Cutting planes from counting electrons and coupling spins: 5 electrons in 6 orbitals of GaN⁺ at 1.83 Å

GaN⁺, with its nuclei 1.83 Å apart along z. We keep 5 electrons in 6 localized ROHF/def2-TZVP orbitals of the doublet, and freeze the other 32. Filled in the mean field: 1 = σ(Ga–N), 2 = px(N). Half filled: 3 = py(N). Empty: 4 = σ*(Ga–N), 5 = py(Ga), 6 = px(Ga).

H = Σ h_pq E_pq + ½ Σ (pq|rs)(E_pq E_rs − δ_qr E_ps), where E_pq = a_p†a_q + b_p†b_q, and a and b annihilate up and down electrons. Our bounds are for this finite model, defined by these rounded integrals, with h_pq = h_qp, (pq|rs) = (qp|rs) = (rs|pq) and all others zero. All energies are in millihartree.
h11 = −2162, h22 = −2543, h33 = −2589, h44 = −2399, h55 = −1502, h66 = −1532, h14 = 405, h26 = 225, h35 = 162
(11|11) = 389, (11|22) = 340, (11|33) = 342, (11|44) = 364, (11|55) = 321, (11|66) = 322, (22|22) = 624, (22|33) = 584, (22|44) = 554, (22|55) = 254, (22|66) = 279, (33|33) = 673, (33|44) = 573, (33|55) = 264, (33|66) = 268, (44|44) = 603, (44|55) = 271, (44|66) = 283, (55|55) = 314, (55|66) = 279, (66|66) = 312
(12|12) = 16, (13|13) = 14, (14|14) = 93, (15|15) = 54, (16|16) = 51, (23|23) = 31, (24|24) = 28, (25|25) = 3, (26|26) = 43, (34|34) = 29, (35|35) = 29, (36|36) = 4, (45|45) = 17, (46|46) = 18, (56|56) = 17
(11|26) = −1, (11|35) = −1, (22|14) = −138, (22|26) = −109, (22|35) = −76, (33|14) = −148, (33|26) = −101, (33|35) = −95, (44|14) = −148, (44|26) = −90, (44|35) = −73, (55|14) = 28, (55|26) = 8, (55|35) = 11, (66|14) = 21, (66|26) = 9, (66|35) = 2
(12|16) = 16, (12|24) = −12, (12|46) = 13, (13|15) = 14, (13|34) = −14, (13|45) = 11, (14|26) = 51, (14|35) = 41, (15|34) = 5, (15|45) = 28, (16|24) = 8, (16|46) = 26, (23|25) = −6, (23|36) = −8, (23|56) = 5, (24|46) = −6, (25|36) = 3, (25|56) = 3, (26|35) = 28, (34|45) = −5, (36|56) = 2

How far can a lower bound on the energy E of the lowest doublet be raised by linear inequalities that can be derived by hand, with no new matrix conditions? The variational 2-RDM (two-electron reduced density matrix) lower bound, or bootstrap, is a semidefinite program. Its unknowns are the one- and two-body moments (expectation values), and it minimizes ⟨H⟩ under conditions that the true state meets. The moments that it finds, the minimizer, need not be those of any state. They can be taken real, and averaged over spin rotations and the changes of orbitals' signs that leave H unchanged. For an open shell, averaging over rotations makes the program smaller but the bound weaker. We start with the sum rules ⟨N⟩ = 5, ⟨E_pq N⟩ = 5⟨E_pq⟩ and ⟨S²⟩ = ¾, and with ⟨O†O⟩ ≥ 0 for every O that removes two electrons (the P condition), adds two (Q) or moves one (G). At each step we try several further conditions, and keep the cheapest that gains at least half as much as the best.

For orbital 1, say, n1 = E11, m1 = 2 − n1, q1 = n1 − 1, S1 is its spin, and z1, s1 and d1 project on zero, single and double occupation. A configuration lists the number of electrons in each orbital. The upper bound comes from a truncated configuration-interaction (CI) trial state, here CISD (up to two electrons moved from 221000), at −7900.046. Its main configurations, with their weights rounded down, are 221000 86.9%, 111101 4.6%, 211001 2.8%, 121100 1.5%, 201200 1.1%, 120110 0.81%. We build several such states with the help of full CI, which is affordable here, and pick one with a small error. Full CI also guides the search, by showing how much is left to gain. Numbers are computed in floating point unless they are called proved. Proved bounds are rounded outwards. Unproved energies and gains can be off by 1 in their last digit, as we round them so that they add up. Working uses the printed numbers, an expectation value given without working uses the unrounded moments, and a 0 may be a small number rounded.

Step 1. P, Q and G give −7928.781, which leaves a gap of 28.735. We show a few of the moments, rounded, in units of 10⁻³. We mostly pick ones that differ a lot from the trial state's, or that a test below depends on.
moment | meaning | trial state | minimizer
m2 | holes in px(N) | 104 | 569
q3 | excess electrons in py(N) | −12 | 314
z1 | σ(Ga–N) empty | 13 | 42
m1n4 | holes in σ(Ga–N) times electrons in σ*(Ga–N) | 97 | 215
m1n5 | holes in σ(Ga–N) times electrons in py(Ga) | 22 | 106
S1·S3 | spin correlation of σ(Ga–N) and py(N) | −15 | −47
E41 | an electron from σ(Ga–N) to σ*(Ga–N) | −187 | −191
Against the trial state, the minimizer changes the terms of H that move no electrons by +33.74. Among the others, it saves most on moving an electron from σ(Ga–N) to σ*(Ga–N) (−18.50), then two electrons from σ(Ga–N) and py(N) to σ*(Ga–N) and py(Ga) (−16.57), then an electron from py(N) to py(Ga) (−11.81).

To find the numbered tests, we scan thousands of simple inequalities at the minimizer, and pick a few that it breaks, favouring short ones with a large estimated gain.

(1) The spin of σ(Ga–N) can't pair fully with px(N), py(N) and σ*(Ga–N) at once. They have spin j ≤ 3/2, and its product with a spin ½ is at least −(j + 1)/2. So S1·(S2 + S3 + S4) ≥ −(5/4) s1.
⟨(5/4) s1 + S1·S2 + S1·S3 + S1·S4⟩ = (5/4)(62) + (−43) + (−47) + (−55) = −67.5, which is impossible. The trial state gives 14.5. Mixing in 67.5/82 ≈ 82% of the trial state would repair it, so alone it can close at most that much of the gap.

(2) An odd number of electrons in σ(Ga–N), σ*(Ga–N), py(Ga) and px(Ga) leaves a net spin. With Y = m1 − n4 − n5 − n6 + 1 and T = S1 + S4 + S5 + S6, Y + 2Tz is odd, so its square is at least 1, and averaging over rotations gives 3Y² + 4T² ≥ 3.
⟨Y²⟩ = ⟨1 + 3 m1 − n4 − n5 − n6 + 2 z1 + 2 d4 + 2 d5 + 2 d6 − 2 m1n4 − 2 m1n5 − 2 m1n6 + 2 n4n5 + 2 n4n6 + 2 n5n6⟩ = 1000 + 3(145) − 202 − 110 − 88 + 2(42) + 2(31) + 2(15) + 2(15) − 2(215) − 2(106) − 2(99) + 2(80) + 2(67) + 2(9) = 713
⟨T²⟩ = ⟨¾ s1 + ¾ s4 + ¾ s5 + ¾ s6 + 2 S1·S4 + 2 S1·S5 + 2 S1·S6 + 2 S4·S5 + 2 S4·S6 + 2 S5·S6⟩ = ¾(62) + ¾(140) + ¾(79) + ¾(57) + 2(−55) + 2(13) + 2(13) + 2(−23) + 2(−23) + 2(−2) = 99.5
⟨3Y² + 4T² − 3⟩ = 3(713) + 4(99.5) − 3000 = −463, which is impossible. The trial state gives 43.

(3) W = 2 S1·S4 + S1·S3 vanishes unless σ(Ga–N) has an unpaired electron. If only orbital 4 has one too, W ≥ −3/2, and if only 3 has, W ≥ −¾. If both have, W is ¾ in the quartet and −¾ ± ½√3 in the doublets. So, rounding down, W ≥ −(13/8) s1.
⟨(13/8) s1 + 2 S1·S4 + S1·S3⟩ = (13/8)(62) + 2(−55) + (−47) ≈ −56, which is impossible. The trial state gives 16.3. So alone it can close at most 56/72.3 ≈ 77% of the gap.

A condition's cost is its number of Lagrange multipliers: one for an equation or inequality, and r(r + 1)/2 for each spin block with r rows, which makes 2034 for P, Q and G. Its gain is the rise in the bound when we add it and solve again.
condition | cost | gain
(1) alone | 1 | 2.676
(2) alone | 1 | 2.133
(3) alone | 1 | 1.656
(3) for every choice of orbitals | 120 | 2.474
We keep (1) alone, and the gap falls to 26.059.

Step 2.
moment | meaning | trial state | minimizer
m2 | holes in px(N) | 104 | 544
q3 | excess electrons in py(N) | −12 | 322
m2q3 | holes in px(N) times excess electrons in py(N) | −1 | 350
S3·S6 | spin correlation of py(N) and px(Ga) | −20 | −37
E41E53 | electrons from σ(Ga–N) to σ*(Ga–N) and from py(N) to py(Ga) | −115 | −331

(4) An orbital that is empty or doubly occupied acts as a spin ½ (Anderson's pseudospin), which adding a pair flips. W = ¼[(n1 − 1)(n3 − 1) + (E13² + E31²)] is a product of the pseudospins of σ(Ga–N) and py(N). It is ¼ or −¾ if neither is singly occupied, and otherwise 0. So W ≤ ¼(1 − s3).
⟨¼(1 − s3) − W⟩ = ⟨¼ − ¼ q3 − ¼ s3 + ¼ m1q3 − ½ E31²⟩ = 250 − ¼(322) − ¼(669) + ¼(−17) − ½(18) = −11, which is impossible. The trial state gives 3.3. So alone it can close at most 11/14.3 ≈ 77% of the gap.

(5) X = m2 − q3, or 3 less the electrons in px(N) and py(N), takes integer values, so X² ≥ X.
⟨X⟩ = ⟨m2 − q3⟩ = 544 − 322 = 222
⟨X²⟩ = ⟨1 + m2 + 2 z2 − s3 − 2 m2q3⟩ = 1000 + 544 + 2(10) − 669 − 2(350) = 195
⟨½X(X − 1)⟩ = ½(195) − ½(222) = −13.5, which is impossible. The trial state gives 15.2. So alone it can close at most 13.5/28.7 ≈ 47% of the gap.

(6) While px(Ga) holds one electron, the other orbitals have spin 0 or 1, to make ½ in all. Then S6·S = ½(S² + S6² − (S − S6)²) is ¾ or −¼. So S6·S ≥ −¼ s6.
⟨S6·S⟩ = ⟨¾ s6 + S1·S6 + S2·S6 + S3·S6 + S4·S6 + S5·S6⟩ = ¾(60) + 13 + (−41) + (−37) + (−28) + (−1) = −49
⟨¼ s6 + S6·S⟩ = ¼(60) + (−49) = −34, which is impossible. The trial state gives 5.3.

A triangle inequality says that the probabilities of an occupation pattern on three spin orbitals and of its opposite have a nonnegative sum.
condition | cost | gain
(4) alone | 1 | 0.411
(5) alone | 1 | 0.156
(6) alone | 1 | 0.951
(2) alone | 1 | 1.605
(4), (5) and (6) | 3 | 1.442
(6) for every choice of orbitals | 6 | 2.419
(5) for every choice of orbitals | 15 | 0.156
(4) for every choice of orbitals | 30 | 0.755
(3) for every choice of orbitals | 120 | 0.826
all triangle inequalities | 440 | 0.668
We keep (2) alone, and the gap falls to 24.454.

Step 3.
moment | meaning | trial state | minimizer
m2 | holes in px(N) | 104 | 541
q3 | excess electrons in py(N) | −12 | 336
S3·S4 | spin correlation of py(N) and σ*(Ga–N) | 10 | 34
S3·S5 | spin correlation of py(N) and py(Ga) | 0 | −59
E41E53 | electrons from σ(Ga–N) to σ*(Ga–N) and from py(N) to py(Ga) | −115 | −319

(7) The spin of py(Ga) can't pair fully with px(N) and py(N) at once. They have spin j ≤ 1. So S5·(S2 + S3) ≥ −s5.
⟨s5 + S2·S5 + S3·S5⟩ = 85 + (−48) + (−59) = −22, which is impossible. The trial state gives 13.3. So alone it can close at most 22/35.3 ≈ 62% of the gap.

(8) Let T = S5 + S6, the spin of py(Ga) and px(Ga), and R = S − T. They must couple to spin ½, so T·S = ½(S² + T² − R²) is 0 if T² = 0, and otherwise has these ranges: T² = ¾, −¼ to ¾; T² = 2, −½ to 1. So T² + 3 T·S ≥ 0.
⟨T²⟩ = ⟨¾ s5 + ¾ s6 + 2 S5·S6⟩ = ¾(85) + ¾(64) + 2(−1) ≈ 110
⟨T·R⟩ = ⟨S1·S5 + S2·S5 + S3·S5 + S4·S5 + S1·S6 + S2·S6 + S3·S6 + S4·S6⟩ = 15 + (−48) + (−59) + (−17) + 15 + (−39) + (−41) + (−18) = −192
With T·S = T² + T·R, ⟨T² + 3 T·S⟩ = ⟨4 T² + 3 T·R⟩ = 4(110) + 3(−192) = −136, which is impossible. The trial state gives 53. So alone it can close at most 136/189 ≈ 72% of the gap.

(9) The spin of py(N) can couple to σ*(Ga–N) only while that holds one electron, and S3·S4 is −¾ in a singlet and ¼ in a triplet. So S3·S4 ≤ ¼ s4.
⟨¼ s4 − S3·S4⟩ = ¼(90) − 34 = −11.5, which is impossible. The trial state gives 7.2. So alone it can close at most 11.5/18.7 ≈ 61% of the gap.

condition | cost | gain
(7) alone | 1 | 0.495
(8) alone | 1 | 1.119
(9) alone | 1 | 0.153
(7), (8) and (9) | 3 | 1.126
(4), (5) and (6) | 3 | 0.684
(6) for every choice of orbitals | 6 | 1.119
(8) for every choice of orbitals | 15 | 1.119
(9) for every choice of orbitals | 30 | 0.337
(7) for every choice of orbitals | 60 | 0.757
all triangle inequalities | 440 | 0.289
We keep (8) alone, and the gap falls to 23.335.

In one more step we solve with 7 conditions, but the one that we would keep narrows the gap by under 1%. We stop without it.

Erdahl's T1 condition is ⟨O†O + OO†⟩ ≥ 0 for any sum O of products of three annihilators. The three-body terms cancel. T2 is like T1, but for products of a creator followed by two annihilators. T2′ extends T2 by letting each of its two squares add its own single annihilators, on any of the same orbitals, to O.
These three additions cost 3, and close 19% of the gap. Leaving out each addition in turn would lose 2.708, 0.287 and 1.119. For comparison, P, Q and G would leave 19.287 with all of T1 at a cost of 2695, or 6.443 with all of T2′ at a cost of 30201. On top of all of T2′, our inequalities would still gain 0.147, so it doesn't imply them all.

For the member of the multiplet with Sz = S, which S₊ annihilates, instead of the average over rotations, P, Q and G alone would cost 5772 and leave an energy gap of 16.516.

For the conditions that we kept, the Lagrange multipliers write H as a constant plus terms with nonnegative expectation values (a sum-of-squares certificate, too long to print). Rounding them and the trial state, checking in exact arithmetic and rounding the result outwards proves −7923.382 ≤ E ≤ −7900.046.
Evaluating the certificate in the trial state shows where the remaining gap is, rounded so as to add up: 4.168 in P, 1.498 in Q, 15.766 in G, 0.900 in (1), 0.150 in (2) and 0.853 in (8). Full CI gives −7903.394, so 3.348 of the gap is the trial state's own error.